Is Seidl's plan optimal for three electrons with a softened Coulomb repulsion?

On a continuous line, the unit cells from x = 0 to 10 have constant densities ρ = A 0.05, B 0.15, C 0.3, D 0.45, E 0.55, F 0.55, G 0.45, H 0.3, J 0.15, K 0.05. Pairs at distance d repel with w = 1/√(d² + 6.25). V is the least mean repulsion of any plan, a joint distribution of the 3 positions with density ρ.

Bounds on V are rounded outwards (lower ones down, upper ones up), and percentages come from the printed numbers. Numbers after “at least” are rounded down, and those after “within” up, as is the constant κ.

With ∫xρ = 15 and ∫x²ρ = 87.00, the mean d² of a pair is at most (87.00 − 225/3) = 12.0, which would need a fixed centre of mass. As w is falling and convex in d², V ≥ 0.702.

The running totals of ρ are 0.05, 0.2, 0.5, 0.95, 1.5, 2.05, 2.5, 2.8, 2.95, 3. Seidl's plan puts particles where they reach t, t + 1 and t + 2, for t uniform in (0, 1), moving linearly through
t | positions | repulsion, at the unrounded positions
0 | 0, 4.09, 5.91 | 0.688
0.05 | 1, 4.18, 6 | 0.750
0.2 | 2, 4.45, 6.33 | 0.805
0.5 | 3, 5, 7 | 0.837
0.8 | 3.67, 5.55, 8 | 0.805
0.95 | 4, 5.82, 9 | 0.750
1 | 4.09, 5.91, 10 | 0.688
Integrating over t gives V ≤ 0.7970474. The plan would be optimal if w were convex in d, but w is concave below d ≈ 1.77. The tangent at d = 3.19 stays under w down to 0, and using it on that stretch makes w convex and gives V ≥ 0.7832520. The two differ because neighbours come within 1.82.

A plan on cell centres becomes a continuous one, with the same distances, when all particles slide together across their cells. This one gives V ≤ 0.8016:
probability | cells | d | repulsion, rounded
0.05 | AEG | 4, 6, 2 | 0.2120 + 0.1538 + 0.3123 = 0.6781
0.15 | BEG | 3, 5, 2 | 0.2561 + 0.1789 + 0.3123 = 0.7473
0.25 | CEG | 2, 4, 2 | 0.3123 + 0.2120 + 0.3123 = 0.8366
0.05 | CFF | 3, 3, 0 | 0.2561 + 0.2561 + 0.4000 = 0.9122
0.25 | DFH | 2, 4, 2 | 0.3123 + 0.2120 + 0.3123 = 0.8366
0.15 | DFJ | 2, 5, 3 | 0.3123 + 0.1789 + 0.2561 = 0.7473
0.05 | DFK | 2, 6, 4 | 0.3123 + 0.1538 + 0.2120 = 0.6781
0.05 | EEH | 0, 3, 3 | 0.4000 + 0.2561 + 0.2561 = 0.9122

For a lower bound, take any plan and round each coordinate up or down at random, independently and without bias, to a mesh of spacing h. That adds a variance of h²/6 on average, so if w″ ≤ κ the repulsion rises by at most κh²/6 for each pair, or κh²/2 in all. Here w″ peaks at d² = 9.375, and κ = 0.013 suffices. Whatever the plan, each cell's weight goes equally to its ends, giving node occupations m. So for any potential u on the nodes, the rounded plan costs at least the mesh bound, Σmu + min(repulsion − Σu), minimized over all their configurations. For h = 1, with an optimal u rounded:
x = 0, 1, 2, 3, 4, 5, 6, 7, 8, 9, 10: m = 0.025, 0.1, 0.225, 0.375, 0.5, 0.55, 0.5, 0.375, 0.225, 0.1, 0.025; u = 0, 0.0691, 0.1458, 0.234, 0.3256, 0.3406, 0.3256, 0.234, 0.1458, 0.0691, 0
Rounded down, Σmu is 0.76786 and the minimum is 0.02690, with particles at 2, 5 and 7.

Finer meshes, with upper bounds from sliding plans across cells of side h (the best of which stands for V in gap/V), give
h | nodes | mesh bound | κh²/2, rounded up | V ≥ | V ≤ | gap/V | time
1 | 11 | 0.7947 | 0.0065 | 0.7882 | 0.8016 | 1.7% | 0.02 s
1/2 | 21 | 0.7953 | 0.0017 | 0.7936 | 0.7980 | 0.55% | 0.01 s
1/4 | 41 | 0.79584 | 0.00041 | 0.79543 | 0.79649 | 0.13% | 0.03 s
1/8 | 81 | 0.79593 | 0.00011 | 0.79582 | 0.79614 | 0.040% | 0.1 s
1/16 | 161 | 0.795983 | 0.000026 | 0.795957 | 0.796021 | 0.0080% | 0.4 s
1/32 | 321 | 0.7959907 | 0.0000064 | 0.7959843 | 0.7960004 | 0.0020% | 4 s

In the finest mesh plan, particles can coincide, and the centre of mass has variance 0.51, against 0.64 in Seidl's. A particle's mean distance to its nearest neighbour, by its cell, is (uncertified)
cell | A | B | C | D | E | F | G | H | J | K
Seidl's plan | 3.64 | 2.82 | 2.23 | 1.91 | 1.89 | 1.89 | 1.91 | 2.23 | 2.82 | 3.64
mesh plan | 3.78 | 2.96 | 2.57 | 1.81 | 1.50 | 1.50 | 1.81 | 2.57 | 2.96 | 3.78

The best of these bounds are 0.7959843 ≤ V ≤ 0.7960004, so Seidl's plan is too high by at least 0.13%. Changing the range in w = 1/√(d² + s), and taking the better of the mesh h = 1/16 and the bounds from Seidl's plan:
s | V ≥ | V ≤ | Seidl's plan | which is
1 | 1.0607 | 1.0608 | 1.0608 | optimal, as the tangent at d = 1.28 leaves w unchanged at all its distances
2.25 | 0.971140 | 0.971205 | 0.971205 | within 0.0067%, but not proved optimal
16 | 0.59826 | 0.59830 | 0.60418 | too high by at least 0.98%
56.25 | 0.36719 | 0.36720 | 0.37004 | too high by at least 0.77%